Binary alloy on the body-centred tetragonal lattice, with V₁, V₂, V₃ and W

The infinite body-centred tetragonal lattice consists of the integer points (x, y, z) with all three coordinates even or all odd, with metric R² = x² + y² + 3z². Each site has an occupation n = 0 or 1, and H = Σ V nᵢnⱼ + Σ W nᵢnⱼnₖ, counting each pair once, with couplings labelled by symmetry class. A solute atom has n = 1, and a host atom n = 0. W acts on every image of the right triangle (0,0,0), (2,0,0), (0,2,0) (4 per site).

class | R² | example | pairs per site
1 | 4 | (0,0,0) to (2,0,0) | 2
2 | 5 | (0,0,0) to (1,1,1) | 4
3 | 8 | (0,0,0) to (2,2,0) | 2

Bound the least energy per site E₀ at each concentration θ from 0 to 1, for (V₁, V₂, V₃, W) = (3, −1, 1, 1), (8, 7, 4, 2), (20, 14, 11, −6), (4, 3, 3, −1) and (8, 5, 6, −3).

With spatial averages θ = ⟨n⟩, P = ⟨nᵢnⱼ⟩ and T = ⟨nᵢnⱼnₖ⟩, the energy per site is E = 2V₁P₁ + 4V₂P₂ + 2V₃P₃ + 4WT. An inequality that holds in every state of a small cluster can be averaged over all the cluster's symmetry images. That makes it a linear constraint on these moments in any configuration, periodic or not. Below, a, b, c, … are the values on a cluster's sites, in order, and brackets give the classes of their pairs. Coexisting domains of two structures attain the chord between their points (θ, E). Kanamori's method proves a chord to be E₀ by writing E minus the chord as a sum of nonnegative terms.

For (3, −1, 1, 1), E = 6P₁ − 4P₂ + 2P₃ + 4T. A search of periodic cells suggests these structures, with moments (θ, P₁, P₂, P₃, T):
I: the pure host; (0, 0, 0, 0, 0); E = 0
II: solute atoms only where x − y ≡ 0 mod 3 (3-site cell, space group Fmmm); (1/3, 0, 1/6, 1/6, 0); E = −1/3
III: solute atoms only where x − y ≡ 0 mod 4 (2-site cell, space group Cmmm); (1/2, 0, 1/4, 1/2, 0); E = 0
IV: host atoms only where x − y ≡ 0 mod 3 (3-site cell, space group Fmmm); (2/3, 1/3, 1/2, 1/2, 1/6); E = 5/3
V: host atoms only at (0,0,0), with periods (1,1,1), (3,−1,−1), (−1,3,−1) (4-site cell, space group C2/m); (3/4, 1/2, 9/16, 1/2, 1/4); E = 11/4
VI: the pure solute; (1, 1, 1, 1, 1); E = 8

On the 5-site cluster a (0,0,0), b (2,0,0), c (0,2,0), d (2,2,0), e (1,1,1) [ab, ac, bd, cd in class 1; ae, be, ce, de in 2; ad, bc in 3], the integer N = a+b+c+d−e has ⟨N⟩ = 3θ and ⟨N²⟩ = 5θ + 8P₁ − 8P₂ + 4P₃, so N(N−1) ≥ 0 gives L₁ = θ + 4P₁ − 4P₂ + 2P₃ ≥ 0.
Chord I–II is exact, as E + θ = L₁ + 2P₁ + 4T ≥ 0.
On the triangle a (0,0,0), b (2,0,0), c (1,1,1) [ab in 1; ac, bc in 2], (a+b−c)(a+b−c−1) ≥ 0 gives L₂ = θ + P₁ − 2P₂ ≥ 0.
On the square a (0,0,0), b (2,0,0), c (0,2,0), d (2,2,0) [ab, ac, bd, cd in 1; ad, bc in 3], N = a+b+c+d has ⟨N⟩ = 4θ and ⟨N²⟩ = 4θ + 8P₁ + 4P₃, so (N−1)(N−2) ≥ 0 gives L₃ = 1 − 4θ + 4P₁ + 2P₃ ≥ 0.
Chord II–III is exact, as E − (2θ − 1) = 2L₂ + L₃ + 4T ≥ 0.
On (0,0,0), (2,0,0), (0,2,0) [ab, ac in 1; bc in 3; abc in T], L₄ = ⟨(1−a)(1−b)(1−c)⟩ = 1 − 3θ + 2P₁ + P₃ − T ≥ 0.
On the square a (0,0,0), b (2,0,0), c (0,2,0), d (2,2,0), add these lines, whose means follow the arrows:
  a + b + c + d → 4θ
  −2(ab + ac + bd + cd) → −8P₁
  −2(ad + bc) → −4P₃
  3(abc + abd + acd + bcd) → 12T
Over 2⁴ states the least sum is 0, so L₅ = θ − 2P₁ − P₃ + 3T ≥ 0.
Chord III–IV is exact, as E − (10θ − 5) = 2L₂ + 5L₄ + 3L₅ ≥ 0.
On (0,0,0), (2,0,0) [in class 1], L₆ = ⟨(1−a)(1−b)⟩ = 1 − 2θ + P₁ ≥ 0.
On the sites of L₁, N = a+b+c+d−e has ⟨N⟩ = 3θ and ⟨N²⟩ = 5θ + 8P₁ − 8P₂ + 4P₃, so (N−2)(N−3) ≥ 0 gives L₇ = 3 − 5θ + 4P₁ − 4P₂ + 2P₃ ≥ 0.
Chord IV–V is exact, as E − (13θ − 7) = 2L₄ + 2L₅ + 2L₆ + L₇ ≥ 0.
On (0,0,0), (2,0,0), (0,2,0) [ab, ac in class 1; abc in T], L₈ = ⟨a(1−b)(1−c)⟩ = θ − 2P₁ + T ≥ 0.
Chord V–VI is exact, as E − (21θ − 13) = 10L₆ + L₇ + 4L₈ ≥ 0.

The formation energies E − 8θ are −3 (II), −4 (III), −11/3 (IV) and −13/4 (V). A linear program at fixed θ also bounds E₀, starting from the range that the one-site moment leaves each term alone (Fréchet's inequalities). The table gives its bound at the θ of II, III, IV and V as larger clusters are admitted, and the worst gap there, relative to the 3/2 by which III beats a random arrangement with the same θ, which has E = 3/2.

θ | 1/3 | 1/2 | 2/3 | 3/4 | gap
each term alone (Fréchet) | −4/3 | −2 | 0 | 2 | 133%
plus L on ≤ 3 sites | −2/3 | 0 | 2/3 | 5/2 | 67%
plus L on ≤ 4 sites | −1/3 | 0 | 5/3 | 5/2 | 17%
plus L on ≤ 5 sites | −1/3 | 0 | 5/3 | 11/4 | 0

For (8, 7, 4, 2), E = 16P₁ + 28P₂ + 8P₃ + 8T. The candidates are:
I: θ = 0, E = 0
VII: solute atoms only where 2x + y ≡ 0 mod 5 (5-site cell, space group I4/m); (1/5, 0, 0, 0, 0); E = 0
VIII: solute atoms only where y ≡ 0 mod 3 (3-site cell, space group Immm); (1/3, 1/6, 0, 0, 0); E = 8/3
IX: solute atoms only where 2x + y ≡ 0, 1 mod 5 (5-site cell, space group C2/m); (2/5, 1/10, 1/10, 1/10, 0); E = 26/5
X: solute atoms only where 3x − y ≡ 0, 2 mod 8 (4-site cell, space group Imma); (1/2, 1/4, 1/8, 1/4, 1/8); E = 21/2
XI: host atoms only where 2x + y ≡ 0, 2 mod 5 (5-site cell, space group C2/m); (3/5, 3/10, 3/10, 3/10, 1/10); E = 82/5
V: θ = 3/4, E = 119/4
XII: host atoms only where 2x + y ≡ 0 mod 5 (5-site cell, space group I4/m); (4/5, 3/5, 3/5, 3/5, 2/5); E = 172/5
VI: θ = 1, E = 60

Chord I–VII is exact, as E = 16P₁ + 28P₂ + 8P₃ + 8T ≥ 0.
On the sites of L₁, N = a+b+c+d+e has ⟨N⟩ = 5θ and ⟨N²⟩ = 5θ + 8P₁ + 8P₂ + 4P₃, so (N−1)(N−2) ≥ 0 gives L₉ = 1 − 5θ + 4P₁ + 4P₂ + 2P₃ ≥ 0.
Chord VII–VIII is exact, as E − (20θ − 4) = 4L₉ + 12P₂ + 8T ≥ 0.
On the tetrahedron a (0,0,0), b (2,0,0), c (0,2,0), d (1,1,1) [ab, ac in 1; ad, bd, cd in 2; bc in 3; abc in T], L₁₀ = ⟨acd + abd + bcd(1−a) + (1−a)(1−b)(1−c)(1−d)⟩ = 1 − 4θ + 2P₁ + 3P₂ + P₃ − T ≥ 0.
On a (0,0,0), b (2,0,0), c (0,2,0), d (2,2,0), e (1,1,1), add:
  −(a + b + c + d) − 2e → −6θ
  ae + be + ce + de → 4P₂
  abc + abd + acd + bcd → 4T
Over 2⁵ states the least sum is −2, so L₁₁ = 1 − 3θ + 2P₂ + 2T ≥ 0.
Chord VIII–IX is exact, as E − (38θ − 10) = 8L₁₀ + 2L₁₁ + 12T ≥ 0.
On the sites of L₁, N = a+b+c+d+e has ⟨N⟩ = 5θ and ⟨N²⟩ = 5θ + 8P₁ + 8P₂ + 4P₃, so (N−2)(N−3) ≥ 0 gives L₁₂ = 3 − 10θ + 4P₁ + 4P₂ + 2P₃ ≥ 0.
Chord IX–X is exact, as E − (53θ − 16) = 2L₁₀ + 5L₁₁ + 3L₁₂ ≥ 0.
On the tetrahedron a (0,0,0), b (2,0,0), c (0,2,0), d (1,1,1) [ad, bd, cd in class 2; abc in T], L₁₃ = ⟨abcd + a(1−b)(1−c)(1−d) + (1−a)(1−c)(1−d) + (1−a)(1−b)(1−d)⟩ = 2 − 5θ + 3P₂ + T ≥ 0.
Chord X–XI is exact, as E − (59θ − 19) = 3L₁₁ + 4L₁₂ + 2L₁₃ ≥ 0.
On the sites of L₁₁, add:
  −3(a + b + c + d) − 12e → −24θ
  −2(ab + ac + bd + cd) → −8P₁
  4(ae + be + ce + de) → 16P₂
  −2(ad + bc) → −4P₃
  3(abc + abd + acd + bcd) → 12T
Over 2⁵ states the least sum is −12, so L₁₄ = 3 − 6θ − 2P₁ + 4P₂ − P₃ + 3T ≥ 0.
Chord XI–V is exact, as E − (89θ − 37) = 16L₄ + L₅ + 7L₁₄ ≥ 0.
Chord V–XII is exact, as E − (93θ − 40) = 15L₄ + 4L₆ + 2L₈ + 7L₁₄ ≥ 0.
On (0,0,0), (1,1,1) [in class 2], L₁₅ = ⟨(1−a)(1−b)⟩ = 1 − 2θ + P₂ ≥ 0.
Chord XII–VI is exact, as E − (128θ − 68) = 8L₄ + 32L₆ + 16L₈ + 28L₁₅ ≥ 0.
The formation energies E − 60θ are −12 (VII), −52/3 (VIII), −94/5 (IX), −39/2 (X), −98/5 (XI), −61/4 (V) and −68/5 (XII).

For (20, 14, 11, −6), E = 40P₁ + 56P₂ + 22P₃ − 24T. The candidates are:
I: θ = 0, E = 0
VII: θ = 1/5, E = 0
VIII: θ = 1/3, E = 20/3
XIII: solute atoms only where x ≡ 0 mod 2 (2-site cell, space group P4/mmm); (1/2, 1/2, 0, 1/2, 1/2); E = 19
XIV: host atoms only at (0,0,0), (2,0,0), (0,2,0), with periods (4,0,0), (0,4,0), (2,2,2) (8-site cell, space group I4/mmm); (5/8, 1/2, 1/4, 1/2, 1/2); E = 33
XV: host atoms only where y ≡ 0 mod 3 (3-site cell, space group Immm); (2/3, 1/2, 1/3, 1/3, 1/3); E = 38
VI: θ = 1, E = 94

On the sites of L₈, ⟨ab(1−c) + ac(1−b)⟩ = 2P₁ − 2T, so L₁₆ = P₁ − T ≥ 0.
Chord I–VII is exact, as E = 24L₁₆ + 16P₁ + 56P₂ + 22P₃ ≥ 0.
On the sites of L₁₁, add:
  −4(a + b + c + d + e) → −20θ
  4(ab + ac + bd + cd) → 16P₁
  4(ae + be + ce + de) → 16P₂
  4(ad + bc) → 8P₃
  −3(abc + abd + acd + bcd) → −12T
Over 2⁵ states the least sum is −4, so L₁₇ = 1 − 5θ + 4P₁ + 4P₂ + 2P₃ − 3T ≥ 0.
Chord VII–VIII is exact, as E − (50θ − 10) = 10L₁₇ + 16P₂ + 2P₃ + 6T ≥ 0.
On (0,0,0), (2,0,0), (0,2,0) [bc in class 3; abc in T], L₁₈ = ⟨bc(1−a)⟩ = P₃ − T ≥ 0.
Chord VIII–XIII is exact, as E − (74θ − 18) = 16L₁₀ + 2L₁₇ + 2L₁₈ ≥ 0.
On the octahedron a (0,0,0), b (2,0,0), c (0,2,0), d (1,−1,1), e (−1,1,1), f (1,1,1), add:
  −2(a + b + c + d + e + f) → −12θ
  ab + ac + df + ef → 4P₁
  ad + ae + bd + bf + ce + cf → 6P₂
  bc + de → 2P₃
  −(abc + def) → −2T
Over 2⁶ states the least sum is −4, so L₁₉ = 2 − 6θ + 2P₁ + 3P₂ + P₃ − T ≥ 0.
On the sites of L₁₉, add:
  −5(b + c + d + e) − 6(a + f) → −32θ
  4(ab + ac + df + ef) → 16P₁
  3(bd + ce) + 2(ad + ae + af + bf + cf) → 16P₂
  2(bc + de) → 4P₃
  −4(abc + def) → −8T
Over 2⁶ states the least sum is −10, so L₂₀ = 5 − 16θ + 8P₁ + 8P₂ + 2P₃ − 4T ≥ 0.
Chord XIII–XIV is exact, as E − (112θ − 37) = 4L₁₈ + 16L₁₉ + L₂₀ ≥ 0.
On the sites of L₅, add:
  −4(a + b + c + d) → −16θ
  4(ab + ac + bd + cd) → 16P₁
  4(ad + bc) → 8P₃
  −3(abc + abd + acd + bcd) → −12T
Over 2⁴ states the least sum is −4, so L₂₁ = 1 − 4θ + 4P₁ + 2P₃ − 3T ≥ 0.
Chord XIV–XV is exact, as E − (120θ − 42) = 8L₁₅ + 2L₁₈ + 16L₁₉ + 2L₂₁ ≥ 0.
Chord XV–VI is exact, as E − (168θ − 74) = 14L₄ + 2L₈ + 56L₁₅ + 4L₂₁ ≥ 0.
The formation energies E − 94θ are −94/5 (VII), −74/3 (VIII), −28 (XIII), −103/4 (XIV) and −74/3 (XV). At θ = 1/2 the linear program's bound, with Fréchet's inequalities always kept, drops from 19 to 75/4 without L₁₈. No other single L matters there.

For (4, 3, 3, −1), E = 8P₁ + 12P₂ + 6P₃ − 4T. The candidates are:
I: θ = 0, E = 0
VII: θ = 1/5, E = 0
VIII: θ = 1/3, E = 4/3
XVI: solute atoms only at (0,0,0), (4,0,0), (0,4,0), (1,1,1), with periods (0,0,2), (3,3,1), (3,−3,1) (9-site cell, space group I4/mmm); (4/9, 2/9, 1/9, 1/9, 1/9); E = 10/3
X: θ = 1/2, E = 9/2
XV: θ = 2/3, E = 26/3
VI: θ = 1, E = 22

Chord I–VII is exact, as E = 4L₁₆ + 4P₁ + 12P₂ + 6P₃ ≥ 0.
Chord VII–VIII is exact, as E − (10θ − 2) = (4/3)L₉ + (2/3)L₁₇ + 2L₁₈ + 4P₂ ≥ 0.
On a (0,−2,0), b (−2,0,0), c (0,0,0), d (2,0,0), e (0,2,0), f (−1,−1,1), g (1,−1,1), k (−1,1,1), l (1,1,1), add:
  −4(a + b + d + e) − 5(f + g + k + l) − 8c → −44θ
  2(ac + bc + cd + ce + fg + fk + gl + kl) → 16P₁
  3(cf + cg + ck + cl) + 2(af + ag + bf + bk + dg + dl + ek + el) → 28P₂
  2(ab + ad + be + de + fl + gk) → 12P₃
  −(fgk + fgl + fkl + gkl) → −4T
Over 2⁹ states the least sum is −12, so L₂₂ = 3 − 11θ + 4P₁ + 7P₂ + 3P₃ − T ≥ 0.
Chord VIII–XVI is exact, as E − (18θ − 14/3) = (2/3)L₁₇ + (2/3)L₁₈ + (4/3)L₂₂ ≥ 0.
On (0,0,0), (2,2,0), (1,1,1) [ac, bc in 2; ab in 3], (a+b+c−1)(a+b+c−2) ≥ 0 gives L₂₃ = 1 − 3θ + 2P₂ + P₃ ≥ 0.
On the sites of L₁₁, add:
  −2e − 3(a + b + c + d) → −14θ
  2(ab + ac + bd + cd) → 8P₁
  ae + be + ce + de → 4P₂
  2(ad + bc) → 4P₃
  −(abc + abd + acd + bcd) → −4T
Over 2⁵ states the least sum is −4, so L₂₄ = 2 − 7θ + 4P₁ + 2P₂ + 2P₃ − 2T ≥ 0.
Chord XVI–X is exact, as E − (21θ − 6) = 2L₁₀ + 2L₂₃ + L₂₄ ≥ 0.
Chord X–XV is exact, as E − (25θ − 8) = 2L₁₉ + 2L₂₃ + L₂₄ ≥ 0.
Chord XV–VI is exact, as E − (40θ − 18) = 6L₄ + 2L₈ + 12L₁₅ ≥ 0.
The formation energies E − 22θ are −22/5 (VII), −6 (VIII), −58/9 (XVI), −13/2 (X) and −6 (XV).

For (8, 5, 6, −3), E = 16P₁ + 20P₂ + 12P₃ − 12T. The candidates are:
I: θ = 0, E = 0
VII: θ = 1/5, E = 0
VIII: θ = 1/3, E = 8/3
XVI: θ = 4/9, E = 52/9
XV: θ = 2/3, E = 44/3
VI: θ = 1, E = 36

Chord I–VII is exact, as E = 12L₁₆ + 4P₁ + 20P₂ + 12P₃ ≥ 0.
Chord VII–VIII is exact, as E − (20θ − 4) = (4/3)L₉ + (8/3)L₁₇ + 4L₁₈ + 4P₂ ≥ 0.
Chord VIII–XVI is exact, as E − (28θ − 20/3) = (8/3)L₁₇ + (8/3)L₁₈ + (4/3)L₂₂ ≥ 0.
On the sites of L₂₂, add:
  −4(a + b + c + d + e) − 5(f + g + k + l) → −40θ
  2(ac + bc + cd + ce + fg + fk + gl + kl) → 16P₁
  2(af + ag + bf + bk + dg + dl + ek + el) + cf + cg + ck + cl → 20P₂
  2(ab + ad + be + de + fl + gk) → 12P₃
  −(fgk + fgl + fkl + gkl) − 2(abc + acd + bce + cde) → −12T
Over 2⁹ states the least sum is −12, so L₂₅ = 3 − 10θ + 4P₁ + 5P₂ + 3P₃ − 3T ≥ 0.
Chord XVI–XV is exact, as E − (40θ − 12) = 4L₂₅ ≥ 0.
Chord XV–VI is exact, as E − (64θ − 28) = 4L₄ + 4L₈ + 20L₁₅ + 4L₂₁ ≥ 0.
The formation energies E − 36θ are −36/5 (VII), −28/3 (VIII), −92/9 (XVI) and −28/3 (XV).

The searches whose results were kept took 2 s.